Blume–Capel model on the hcp lattice, with J₁, J₁′, J₂, J₃, J₄ and D

The infinite hcp lattice consists of the integer points (x, y, z) with x − y ≡ 0 mod 3 for even z and x − y ≡ 1 mod 3 for odd z, with metric R² = x² + xy + y² + 2z². Each site has a spin S = 0 or ±1, and H = Σ J SᵢSⱼ + Σ D Sᵢ², counting each pair once, with couplings labelled by symmetry class.

class | R² | example | pairs per site
1 | 3 | (0,0,0) to (1,1,0), Δz = 0 | 3
1′ | 3 | (0,0,0) to (1,0,1), Δz = ±1 | 3
2 | 6 | (0,0,0) to (0,2,1) | 3
3 | 8 | (0,0,0) to (0,0,2) | 1
4 | 9 | (0,0,0) to (2,1,1), Δz = ±1 | 6

Bound the ground-state energy per site, E₀, for (J₁, J₁′, J₂, J₃, J₄, D) = (5, 2, 3, −1, −1, 1), (8, 6, −8, −9, −5, 22), (20, 10, 2, 3, 3, 29) and (12, 8, 4, 5, 2, 1).

With spatial averages Q = ⟨S²⟩ and C = ⟨SᵢSⱼ⟩, the energy per site is E = 3J₁C₁ + 3J₁′C₁′ + 3J₂C₂ + J₃C₃ + 6J₄C₄ + DQ. An inequality that holds in every state of a small cluster can be averaged over all the cluster's symmetry images. That makes it a linear constraint on these moments in any configuration, periodic or not. Below, a, b, c, … are the values on a cluster's sites, in order, and brackets give the classes of their pairs. Each step adds a constraint that the last optimum violates, and minimizes E again. The steps were picked from a wider search, with the final certificate known.

For (5, 2, 3, −1, −1, 1), E = Q + 15C₁ + 6C₁′ + 9C₂ − C₃ − 6C₄. Term by term, E ≥ −37 at the moments (Q, C₁, C₁′, C₂, C₃, C₄) = (0, −1, −1, −1, 1, 1).
On the pair a (0,0,0), b (0,0,2) [in class 3], the integer N = a−b has ⟨N⟩ = 0 and ⟨N²⟩ = 2Q − 2C₃, so N(N−1) ≥ 0 gives L₁ = Q − C₃ ≥ 0. It was −1 at the last optimum; now linear programming gives E ≥ −36 at (0, −1, −1, −1, 0, 1).
On (0,0,0), (2,1,1) [in class 4], (b−a)(b−a−1) ≥ 0 gives L₂ = Q − C₄ ≥ 0. It was −1, but (1, −1, −1, −1, 1, 1) still reaches −36.
On the triangle a (0,0,0), b (−1,2,0), c (2,1,1) [ab in class 1; ac, bc in 4], (a+b−2c)(a+b−2c−1) ≥ 0 gives L₃ = 3Q + C₁ − 4C₄ ≥ 0. It was −2; now E ≥ −33 at (1, −1, −1, −1, 1, 1/2).
On (0,0,0), (1,1,0), (0,2,1) [ab in 1; bc in 1′; ac in 2], ab + ac + bc ≥ −1 in all 3³ states, so L₄ = 1 + C₁ + C₁′ + C₂ ≥ 0. It was −2; now E ≥ −21 at (1, −1, 1, −1, 1, 1/2).
On (0,0,0), (1,1,0), (−1,2,0) [all pairs in class 1], ab + ac + bc ≥ −1 in all 3³ states, so L₅ = 1 + 3C₁ ≥ 0. It was −2; now E ≥ −16 at (1, −1/3, 1/3, −1, 1, 2/3).
On the sites of L₃, ab − ac − bc ≥ −1 in all 3³ states, so L₆ = 1 + C₁ − 2C₄ ≥ 0. It was −2/3; now E ≥ −14 at (5/9, −1/3, 1/3, −1, 5/9, 1/3).
The certificate is E + 14 = L₁ + 6L₄ + 2L₅ + 3L₆ + 3(1 + C₂), in which no term is negative. From above, a search of periodic cells suggests S = −1 where x + y + z ≡ 0 mod 2; otherwise S = +1 (4-site cell). Per cell SᵢSⱼ sums to −4 over 12, 4 over 12, −12 over 12, 4 over 4 and 8 over 24 pairs, and the moments are (1, −1/3, 1/3, −1, 1, 1/3), so E₀ = −14.
Relative to the ordering energy (a uniformly random configuration’s energy minus this one’s), 2/3 + 14 = 44/3, the gap went 157%, 150%, 150%, 130%, 48%, 14%, 0, and dropping one constraint reopens it to 3.0% (L₁), 55% (L₄), 27% (L₅) or 14% (L₆). The simpler choice of S = 0 everywhere has moments (0, 0, 0, 0, 0, 0), so the certificate's nonzero terms are L₄ = 1, L₅ = 1, L₆ = 1 and 1 + C₂ = 1, and it lies 6·1 + 2·1 + 3·1 + 3·1 = 14 above the lower bound.

For (8, 6, −8, −9, −5, 22), E = 22Q + 24C₁ + 18C₁′ − 24C₂ − 9C₃ − 30C₄. With L₁ to L₆, E ≥ −475/9 at (5/9, −1/3, −1, 1, 5/9, 1/3).
On (0,0,0), (0,2,1) [in class 2], (a−b)(a−b−1) ≥ 0 gives L₇ = Q − C₂ ≥ 0. It was −4/9; now E ≥ −47 at (1, −1/3, −1, 1, 1, 1/3).
On (0,0,0), (1,1,0), (1,0,1) [ab in 1; ac, bc in 1′], ab + ac + bc ≥ −1 in all 3³ states, so L₈ = 1 + C₁ + 2C₁′ ≥ 0. It was −4/3; now E ≥ −35 at (1, −1/3, −1/3, 1, 1, 1/3).
On (0,0,0), (2,1,1), (0,2,1) [bc in 1; ac in 2; ab in 4], −ab − ac + bc ≥ −1 in all 3³ states, so L₉ = 1 + C₁ − C₂ − C₄ ≥ 0. It was −2/3, but (1, 1, −1, 1, 1, 1) still reaches −35.
On a (2,−1,0), b (0,0,0), c (1,1,0), d (2,1,1), e (0,2,1), add these lines, whose means follow the arrows:
  a² + b² + d² + e² → 4Q
  2(ab + de) − (ac + bc) → 2C₁
  cd + ce → 2C₁′
  −2(ad + be) → −4C₂
  −2(ae + bd) → −4C₄
Over 3⁵ states the least sum is 0, so L₁₀ = 2Q + C₁ + C₁′ − 2C₂ − 2C₄ ≥ 0. It was −2; now E ≥ −19 at (1, −1/3, −1/3, 1/3, 1, 1/3).
The certificate is E + 19 = 2L₅ + 3L₆ + 3L₈ + 12L₁₀ + 2(1 − Q) + 9(1 − C₃). Take S = −1 where y + 2z ≡ 0, 1 mod 4; otherwise S = +1 (8-site cell). Per cell SᵢSⱼ sums to −8 over 24, −8 over 24, 8 over 24, 8 over 8 and 16 over 48 pairs, which matches the optimum, so E₀ = −19.
Relative to the ordering energy, 44/3 + 19 = 101/3, the gap went 100.3%, 83%, 48%, 48%, 0, and dropping one constraint reopens it to 5.9% (L₆), 7.9% (L₈) or 48% (L₁₀). Dropping just L₅ costs nothing. For general couplings the multipliers are (4J₁ − 2J₁′ − J₂ + 4J₄)/4 on L₅, (3J₂ − 6J₄)/2 on L₆, (6J₁′ + 3J₂)/4 on L₈, −3J₂/2 on L₁₀, −3J₂ − D on (1 − Q) and −J₃ on (1 − C₃). Varying J₃ alone, the proof holds for J₃ ≤ 0.

For (20, 10, 2, 3, 3, 29), E = 29Q + 60C₁ + 30C₁′ + 6C₂ + 3C₃ + 18C₄. With L₁ to L₁₀, E ≥ −53 at (0, −1/3, −1/3, −1/3, −1, −1).
On (0,0,0), (1,0,1) [in class 1′], a² + b² + 2ab ≥ 0 in all 3² states, so L₁₁ = Q + C₁′ ≥ 0. It was −1/3; now E ≥ −45 at (0, −1/3, 0, −2/3, −1, −1).
On the regular tetrahedron a (2,−1,0), b (0,0,0), c (1,1,0), d (1,0,1) [ab, ac, bc in 1; ad, bd, cd in 1′], a² + b² + c² + 2ab + 2ac + ad + 2bc + bd + cd ≥ 0 in all 3⁴ states, so L₁₂ = Q + 2C₁ + C₁′ ≥ 0. It was −2/3; now E ≥ −82/3 at (1/3, −1/3, 1/3, −1, −1, −1).
On a (1,0,−1), b (1,1,0), c (2,2,0), d (0,3,0), e (1,0,1), add:
  2(b² + c² + d²) + a² + e² → 8Q
  4(bc + bd + cd) → 12C₁
  3(ab + be) → 6C₁′
  2ae → 2C₃
  3(ac + ad + ce + de) → 12C₄
Over 3⁵ states the least sum is 0, so L₁₃ = 4Q + 6C₁ + 3C₁′ + C₃ + 6C₄ ≥ 0. It was −20/3; now E ≥ −22/3 at (1/3, −1/3, 1/3, −1, −1, 1/9).
On the regular octahedron a (0,0,0), b (1,1,0), c (−1,2,0), d (1,0,1), e (−1,1,1), f (0,2,1), add:
  a² + b² + c² + d² + e² + f² → 6Q
  2(ab + ac + bc + de + df + ef) → 12C₁
  2(ad + ae + bd + bf + ce + cf) → 12C₁′
  2(af + be + cd) → 6C₂
Over 3⁶ states the least sum is 0, so L₁₄ = Q + 2C₁ + 2C₁′ + C₂ ≥ 0. It was −2/3; now E ≥ −50/13 at (1/13, −1/3, 23/39, −23/39, 1/13, −1/39).
On the sites of L₅, a² + b² + c² + 2ab + 2ac + 2bc ≥ 0 in all 3³ states, so L₁₅ = Q + 2C₁ ≥ 0. It was −23/39; now E ≥ −8/3 at (2/3, −1/3, 0, 0, −1, 1/18).
The certificate is E + 8/3 = (8/3)L₅ + 9L₁₂ + 3L₁₃ + 6L₁₄ + 2L₁₅. Take S = −1 where 4x + 3z ≡ 0, 2, 5, 7 mod 12; S = +1 for 1, 6, 8, 11; otherwise S = 0 (12-site cell). Per cell SᵢSⱼ sums to −12 over 36, 0 over 36, 0 over 36, −8 over 12 and 0 over 72 pairs, and the moments are (2/3, −1/3, 0, 0, −2/3, 0), so E₀ = −8/3.
Relative to the ordering energy, 58/3 + 8/3 = 22, the gap went 229%, 192%, 112%, 21%, 5.4%, 0, and dropping one constraint reopens it to 6.1% (L₅), 9.8% (L₁₂), 86% (L₁₃), 18% (L₁₄) or 5.4% (L₁₅). The simpler choice of S = −1 where x + z ≡ 0 mod 3; S = +1 for 1; otherwise S = 0 (6-site cell) has moments (2/3, −1/3, 0, 0, −1/3, 0), so the certificate's nonzero term is L₁₃ = 1/3, and it lies 3·(1/3) = 1 above the lower bound.

For (12, 8, 4, 5, 2, 1), E = Q + 36C₁ + 24C₁′ + 12C₂ + 5C₃ + 12C₄. With L₁ to L₁₅, E ≥ −24 at (1, −1/3, 1/3, −1, −1, −1/3).
On a (0,0,0), b (1,0,1), c (2,1,1), d (0,2,1), e (0,0,2), add:
  bc + bd + cd → 3C₁
  ab + be → 2C₁′
  ad + de → 2C₂
  ae → C₃
  ac + ce → 2C₄
Over 3⁵ states the least sum is −2, so L₁₆ = 2 + 3C₁ + 2C₁′ + 2C₂ + C₃ + 2C₄ ≥ 0. It was −2; now E ≥ −20 at (1, −1/3, −1/3, 1/3, −1, 0).
On the triangular bipyramid a (1,0,−1), b (2,−1,0), c (0,0,0), d (1,1,0), e (1,0,1), add:
  bc + bd + cd → 3C₁
  ab + ac + ad + be + ce + de → 6C₁′
  ae → C₃
Over 3⁵ states the least sum is −2, so L₁₇ = 2 + 3C₁ + 6C₁′ + C₃ ≥ 0. It was −2; now E ≥ −130/7 at (1, −1/3, −1/7, −1/21, −1/7, −5/21).
On a (0,0,0), b (1,1,0), c (−1,2,0), d (0,−1,1), e (1,0,1), add:
  ab + ac + bc + de → 4C₁
  ad + ae + be → 3C₁′
  ce → C₂
  bd + cd → 2C₄
Over 3⁵ states the least sum is −2, so L₁₈ = 2 + 4C₁ + 3C₁′ + C₂ + 2C₄ ≥ 0. It was −2/7; now E ≥ −18 at (1, −1/3, −1/9, −1/9, −1/3, −1/9).
The certificate is E + 18 = 3L₅ + 2L₁₄ + 4L₁₆ + L₁₇ + 2L₁₈ + (1 − Q). Take S = −1 where 2x − z ≡ 0, 1, 4 mod 6; otherwise S = +1 (6-site cell). Per cell SᵢSⱼ sums to −6 over 18, −2 over 18, −2 over 18, −2 over 6 and −4 over 36 pairs, which matches the optimum, so E₀ = −18.
Relative to the ordering energy, 2/3 + 18 = 56/3, the gap went 32%, 11%, 3.1%, 0, and dropping one constraint reopens it to 8.0% (L₅), 6.3% (L₁₄), 32% (L₁₆), 11% (L₁₇) or 3.1% (L₁₈). As C₄ = −1/9 − (2/9)L₅ − (5/9)L₁₄ + (1/18)L₁₆ − (1/18)L₁₇ + (4/9)L₁₈ − (5/9)(1 − Q), any configuration within ε of E₀ has −1/9 − (5/9)ε ≤ C₄ ≤ −1/9 + (2/9)ε.

The searches whose results were kept took 0.6 s.